Lower bounds from smaller clusters, for charges (−2, −2, −2, +3, +3) of masses (10, 1.5, 1.5, 1, 1) in a plane

Five point charges move in a continuous plane, with H = Σ pᵢ²/2mᵢ + Σᵢ<ⱼ qᵢqⱼ/rᵢⱼ and ħ = 1. Particles 1 to 5 have charges −2, −2, −2, +3, +3 and masses 10, 1.5, 1.5, 1, 1. E is the bottom of the spectrum, at zero total momentum, with identical particles symmetric in space. Labels such as 14 name groups of particles. Bound E by splitting H.

Bounds are rounded outwards (lower ones down, upper ones up). Gaps, and percentages of them, come from the printed numbers.

If H is split into pieces, E is at least the sum of their ground energies. An attraction −g/r with kinetic energy νk²/2, where the momentum k is conjugate to the separation, has the ground energy −2g²/ν. An isolated pair has ν = 1/mᵢ + 1/mⱼ:
attracting pairs | g | ν | energy alone
14, 15 | 6 | 1.1 | −65.45
24, 25, 34, 35 | 6 | 5/3 | −43.2

Drop the repulsions (12, 13, 23, 45) and divide each particle's kinetic energy equally among its attractions. Rounded down, the pairs get ν₁₄ = ν₁₅ = 0.3833; ν₂₄ = ν₂₅ = ν₃₄ = ν₃₅ = 2/3, so E ≥ −2[2 × 36/0.3833 + 4 × 36/(2/3)] ≥ −807.69. Better, particle 1 gives 0.5 to 14 and 0.5 to 15; 2 gives 0.5 to 24 and 0.5 to 25; 3 gives 0.5 to 34 and 0.5 to 35; 4 gives 0.52 to 14, 0.24 to 24 and 0.24 to 34; 5 gives 0.52 to 15, 0.24 to 25 and 0.24 to 35. Then ν₁₄ = ν₁₅ = 0.57; ν₂₄ = ν₂₅ = ν₃₄ = ν₃₅ = 0.5733, and E ≥ −2[2 × 36/0.57 + 4 × 36/0.5733] ≥ −754.99.

At zero total momentum p₁ can be eliminated, and any combination Σcₙpₙ with cⱼ − cᵢ = 1 (and c₁ = 0) is conjugate to the separation of i and j. A semidefinite program picks
k₁₄ = 0.317p₂ + 0.317p₃ + p₄ + 0.168p₅, ν₁₄ = 0.73
k₁₅ = 0.317p₂ + 0.317p₃ + 0.168p₄ + p₅, ν₁₅ = 0.73
k₂₄ = −0.577p₂ + 0.022p₃ + 0.423p₄ − 0.092p₅, ν₂₄ = 0.928
k₂₅ = −0.577p₂ + 0.022p₃ − 0.092p₄ + 0.423p₅, ν₂₅ = 0.928
k₃₄ = 0.022p₂ − 0.577p₃ + 0.423p₄ − 0.092p₅, ν₃₄ = 0.928
k₃₅ = 0.022p₂ − 0.577p₃ − 0.092p₄ + 0.423p₅, ν₃₅ = 0.928
To three decimals, Σνk² is 0.766p₂² + 0.766p₃² + 1.098p₄² + 1.098p₅² + 0.199p₂·p₃ + 0.2p₂·p₄ + 0.2p₂·p₅ + 0.2p₃·p₄ + 0.2p₃·p₅ + 0.202p₄·p₅, and twice the kinetic energy is 0.767p₂² + 0.767p₃² + 1.1p₄² + 1.1p₅² + 0.2p₂·p₃ + 0.2p₂·p₄ + 0.2p₂·p₅ + 0.2p₃·p₄ + 0.2p₃·p₅ + 0.2p₄·p₅. Unrounded, the latter minus the former is positive semidefinite. So E ≥ −2[2 × 36/0.73 + 4 × 36/0.928] ≥ −507.61.

A triple can also keep part of a repulsion. Each takes a positive part of the kinetic form, which fixes its three ν (rounded here, with their shares of the isolated values; the rest of each is spent in triples that lack that pair). Its energy is at least inf (hφ)/φ for its Hamiltonian h and any φ > 0 (Barta). Here log φ is a polynomial of 255 terms in compactified distances, and Bernstein expansions verify the infimum. With optimized shares:
145: potential −3.12/r₁₄ − 3.12/r₁₅ + 3.96/r₄₅, with ν₁₄ = 0.4165 (38%), ν₁₅ = 0.4165 (38%), ν₄₅ = 0.2500 (13%). Its pair 14 alone would have −46.74, and the triple is above −47.460.
245 (and likewise 345): potential −2.1/r₂₄ − 2.1/r₂₅ + 2.52/r₄₅, with ν₂₄ = 0.4562 (27%), ν₂₅ = 0.4562 (27%), ν₄₅ = 0.0449 (2.2%). Its pair 24 alone would have −19.33, and the triple is above −21.689.
124 (and likewise 125, 134, 135): potential −1.44/r₁₄ − 2.4/r₂₄ + 2/r₁₂, with ν₁₄ = 0.2589 (24%), ν₂₄ = 0.5326 (32%), ν₁₂ = 0.0785 (10%). Its pair 24 alone would have −21.63, and the triple is above −23.541, by a smaller φ of 107 terms.
234 (and likewise 235): potential −1.5/r₂₄ − 1.5/r₃₄ + 2/r₂₃, with ν₂₄ = 0.3001 (18%), ν₃₄ = 0.3001 (18%), ν₂₃ = 0.0436 (3.3%). Its pair 24 alone would have −15.00, and the triple is above −15.485.
So E ≥ −47.460 − 2 × 21.689 − 4 × 23.541 − 2 × 15.485 ≥ −215.98.

From above, 300 correlated Gaussians give E ≤ −149.77, in ball arithmetic. Relative to that energy:
pieces | E ≥ | gap | seconds
pairs, equal shares | −807.69 | 439% | –
pairs, tuned shares | −754.99 | 404% | –
pairs, mixed momenta | −507.61 | 239% | 0.03
triples | −215.98 | 44% | 160
Thus −215.98 ≤ E ≤ −149.77, from the row for triples. Triples close 81% of the gap that pairs leave.

The rest is uncertified. The triples' own trial energies add up to −210.89, so up to about 7.7% of their gap comes from bounding them, and the rest from the splitting. With the repulsions dropped, the best triples would give about −482. In the Gaussian state the repulsion is 71.8 (12, 13), 28.8 (23) and 73.1 (45), or 49% of the pairs' gap of 357.84. Each triple's mean in that state exceeds its bound. The last column is the loss, relative to |E|, of the best splitting without that triple and its copies.
triple | mean | excess, over all copies | loss without it
145 | −37.946 | 9.514 | 9.6%
245 (×2) | −13.853 | 15.672 | 22%
124 (×4) | −16.534 | 28.028 | 54%
234 (×2) | −8.994 | 12.982 | 16%

The relaxations' optimal ⟨1/r⟩, beside the Gaussian state's:
pairs | coupling | pairs' optimum | triples' optimum | Gaussians
12, 13 | +4 | dropped | 7.1 | 8.97
14, 15 | −6 | 32.9 | 19 | 16.4
23 | +4 | dropped | 5.2 | 7.21
24, 25, 34, 35 | −6 | 25.9 | 14 | 11.5
45 | +9 | dropped | 5.7 | 8.12